Saturation field of competing exchange on the frustrated bilayer J₁–J₂ square lattice, J = (1, 1, 0.4, −1, 0.5)

Spins 1/2 sit on the infinite frustrated bilayer J₁–J₂ square lattice. Its 2D cell has two sites (A1, A2), and A1(1,0) is A1 shifted by (1,0) cells. Each cell's 17 bonds form five symmetry classes:
class 1, J₁ = 1: A1–A1(1,0), A1–A1(0,1), A2–A2(1,0), A2–A2(0,1) (in a layer, making separate nets)
class 2, J₂ = 1: A1–A1(1,1), A1–A1(1,−1), A2–A2(1,1), A2–A2(1,−1) (in a layer, making separate nets)
class 3, J₃ = 0.4: A1–A2 (rungs, making dimers)
class 4, J₄ = −1: A1–A2(1,0), A1–A2(−1,0), A1–A2(0,1), A1–A2(0,−1) (diagonals between the layers, making separate nets)
class 5, J₅ = 0.5: A1–A2(1,1), A1–A2(1,−1), A1–A2(−1,1), A1–A2(−1,−1) (diagonals between the layers, making separate nets)
H = Σ J Sᵢ·Sⱼ − h Σ Sᶻᵢ counts each bond once, with ħ = 1. Bound h*, the least h at which the fully polarized state is a ground state.

Bounds are rounded outwards (lower ones down, upper ones up), and a tiny safety margin can shift even round values. Gaps come from the printed bounds.

Let p₁, p₂, p₃, p₄, p₅ average the singlet projector Π = 1/4 − S·S by class, and n average ν = 1/2 − Sᶻ. A cell's energy exceeds the polarized state's by −4p₁ − 4p₂ − 0.4 p₃ + 4p₄ − 2p₅ + 2hn. Since 0 ≤ Πᵢⱼ ≤ νᵢ + νⱼ, and the antiferromagnetic couplings sum to 10.4 at A1, h* ≤ 10.4.

Give a magnon, or one flipped spin, the amplitudes u = 1, −1 on A1, A2, changing sign with each step along the first or second axis. A bond's Π is then (Δu)²/2, and by class Σ(Δu)² is 4 × 2² = 16, 0, 4, 0 and 4 × 2² = 16. So h* ≥ (16 + 0.4 × 4 + 0.5 × 16)/(2 × 2) = 32/5 = 6.4.

A search for compact bound states of two, three or four magnons found none that beats one magnon.

Spread the coefficients of −4p₁ − 4p₂ − 0.4 p₃ + 4p₄ − 2p₅ + 2hn over a cluster to make an operator W, perhaps with added terms whose weights cancel over equivalent places. If W ≥ 0, then summing its symmetry copies shows that no state lies below the polarized one, so h* ≤ h. Here are two of 24 clusters tried with tuned weights, each the best trade-off of bound and simplicity in its size range:
I, a 6-site simplex: A1, A2, A2(1,0), A2(0,−1), A1(1,−1), A2(1,−1)
II, a 5-site simplex with three of its 27 neighbours: A1, A2, A2(1,0), A2(0,−1), A1(1,−1), A2(1,−1), A2(−1,0), A2(0,1)
The table has the best h at which a search by Newton's method certified each, to 0.001, with the number of free weights in brackets.
cluster | sites | equal weights | tuned weights | added pair terms | added three-site terms | gap relative to 6.400 | seconds
I | 6 | 9.032 | 6.481 (4) | 6.481 (8) | 6.481 (18) | 1.3% | 0.9
II | 8 | 10.527 | 6.401 (15) | 6.401 (35) | 6.401 (102) | 0.016% | 0.7

At h = 6.49, number the sites of I from 1 to 6 and share out these weights evenly:
Π, class 1, total −4: −4 over 2–3, 2–4, 3–6, 4–6
Π, class 2, total −4: −0.78 over 1–5; −1.26 over 2–6; −1.96 over 3–4
Π, class 3, total −0.4: −0.4 over 1–2, 5–6
Π, class 4, total 4: 4 over 1–3, 1–4, 3–5, 4–5
Π, class 5, total −2: −2 over 1–6, 2–5
ν, total 12.98: 3.04 over 1, 5; 6.01 over 2, 6; 3.93 over 3, 4
With 1 to 6 flipped spins, W's lowest levels are 0.0041, 0.0052, 1.2, 3.2, 7.1, 13. Interval Cholesky factorization proves W ≥ 0.0041 outside the polarized state, where it vanishes, so h* ≤ 6.49. The table's 6.481 comes from a separate certificate at that h, with the weights tuned to seven decimals.

The best upper bound is the table's entry for II with tuned weights, whose certificate isn't printed. So 6.400 ≤ h* ≤ 6.401. The two sides are only 0.001 apart.